The Hartree–Fock weight in 1,3-dimethylimidazolium, from energy moments

1,3-Dimethylimidazolium, C₅H₉N₂⁺, has the SMILES Cn1cc[n+](C)c1, whose order numbers its heavy atoms. Its heavy atoms are held planar, with these (x, y, z) in Å and their images under x → −x and y → −y: C1 (0, −2.48, −0.46), N2 (0, −1.09, 0.01), C3 (0, −0.68, 1.33), C7 (0, 0, −0.77), H on C1 (−0.89, −2.99, −0.09), H on C1 (0, −2.49, −1.55). The other hydrogens lie on the outer bisectors, with C–H = 1.09 Å. π means odd in x. Ĥ is the Coulomb Hamiltonian of 8 of its 10 valence π electrons (44 electrons in all are frozen) in 8 orbitals: π₂² π₃² π₄² π₅² of Hartree–Fock (RHF) in cc-pVDZ, and the 4 virtual π combinations closest to the STO-3G space. Its rounded integrals define a finite-basis problem, not the continuum one. Energies are in mEh, with totals counted from E(RHF) = −303.294 Eh. The Fock levels are π₂ −785 (32% on H), π₃ −715 (36% on H), π₄ −595 (33% each on N2 and N5), π₅ −523 (35% each on C3 and C4), π₆ 48 (53% on C7), π₇ 118 (44% each on C3 and C4), π₈ 472 and π₉ 472. Percentages are uncertified weights of orbitals on atoms (all H together) and, below, of vectors in excitations i → a of the RHF determinant (only the largest are listed).

ψ is the lowest of 900 ¹A₁ states (in C₂v), with energy E₀. Bound w = |⟨Φ|ψ⟩|², for the RHF determinant Φ, from its Lanczos coefficients a_k (diagonal) and b_k, which encode its energy moments, and a sharp floor under the second level. Bounds are rounded outwards. Widths are taken from the printed bounds; other table entries, intermediate steps and diagnostics use unrounded values.

As exceptions, (V/D)², the share of the variance and the share of the slack come from the printed numbers.

The second ¹A₁ level (73% π₅ → π₆), rounded down, is β = 274. A verified Cholesky factorization of Ĥ − β plus a rank-one term proves that only ψ lies below it (this step needs the whole matrix, and is not timed below). So w is Φ's whole weight below 274. These are the heaviest excitations in ψ, each with the norm V and mean energy D of its part of ĤΦ, and the first-order weight (V/D)² (all uncertified):
excitation | coupling V | energy D | (V/D)² | weight in ψ
π₅² → π₇² | 99 | 760 | 0.017 | 0.015
π₄² → π₆² | 64 | 887 | 0.0052 | 0.0048
π₅² → π₆² | 61 | 830 | 0.0054 | 0.0045
π₄ π₅ → π₆ π₇ | 65 | 862 | 0.0057 | 0.0041
π₃ π₅ → π₇² | 41 | 1088 | 0.0014 | 0.0024

Their V² make up 43% of the variance, b₁² = 233.53². With a₁ = 0, Cantelli's inequality gives w ≥ 274²/(274² + 233.53²) ≈ 0.579. Next, a₂ = 1243.77, so the Ritz values are 621.885 ∓ √(621.885² + 233.53²) = −42.40 and 1286.17. As E₀ is below the first, averaging (Ĥ − 1286.17)² in Φ gives w ≤ (233.53² + 1286.17²)/1328.57² ≈ 0.969 (Gauss). For the other side, the pivots of the Lanczos matrix minus β start from d₁ = −274, with d₂ = 1243.77 − 274 + 233.53²/274 = 1168.8. Closing the chain with a* = β + b₂²/d₂ = 274 + 493.83²/1168.8 = 482.6 makes β an eigenvalue, with the levels −63.4, 274 and 1515.8 (Gauss–Radau) and the lowest eigenvector (1, −0.2714, 0.2454). No spectrum with these moments has less weight below β (Chebyshev–Markov–Stieltjes), so w ≥ 1/(1 + 0.2714² + 0.2454²) ≈ 0.881.

Repeating this for 8 steps (7 ms to find a_k and b_k), the lowest levels also enclose E₀ (Lehmann, Ritz). The last column uses the uncertified w = 0.95409:
k | a_k | b_k | d_k | a* | E₀ ≥ | E₀ ≤ | w ≥ | w ≤ | width/(1 − w)
1 | 0 | 234 | −274 | 75 | −199.1 | 0 | 0.579 | 1 | 9.2
2 | 1244 | 494 | 1169 | 483 | −63.4 | −42.4 | 0.881 | 0.969 | 1.9
3 | 1723 | 770 | 1240 | 752 | −51.5 | −47.2 | 0.934 | 0.958 | 0.52
4 | 2469 | 813 | 1717 | 659 | −48.79 | −48.13 | 0.9505 | 0.9549 | 0.096
5 | 2787 | 1265 | 2128 | 1027 | −48.39 | −48.23 | 0.9532 | 0.9545 | 0.028
6 | 2563 | 1237 | 1537 | 1270 | −48.315 | −48.268 | 0.95381 | 0.95423 | 0.0091
7 | 2818 | 1119 | 1548 | 1083 | −48.294 | −48.280 | 0.95400 | 0.95415 | 0.0033
8 | 2736 | 1383 | 1653 | 1430 | −48.2885 | −48.2836 | 0.954059 | 0.954114 | 0.0012

At k = 3, 84% of the slack is in the lower bound, whose spectrum puts 0.033 at 274. The true second level has 9.6×10⁻⁵, and the heaviest excited levels have 0.0095 at 744 (31% π₅² → π₆²), 0.014 at 864 (44% π₄ π₅ → π₆ π₇) and 0.0019 at 1589 (9.5% π₃ π₄ → π₈ π₉), uncertified. Lowering β to 113 or 16 would leave w ≥ 0.887 or 0.664. Knowing E₀ = −48.29 would give Eckart's w ≥ 274/322.29 ≈ 0.850, and Gordon's w ≤ 1/(1 + (48.29/233.53)²) < 0.960, and then [0.942, 0.955] at k = 2, [0.9519, 0.9543] at k = 3 and [0.95379, 0.95415] at k = 4.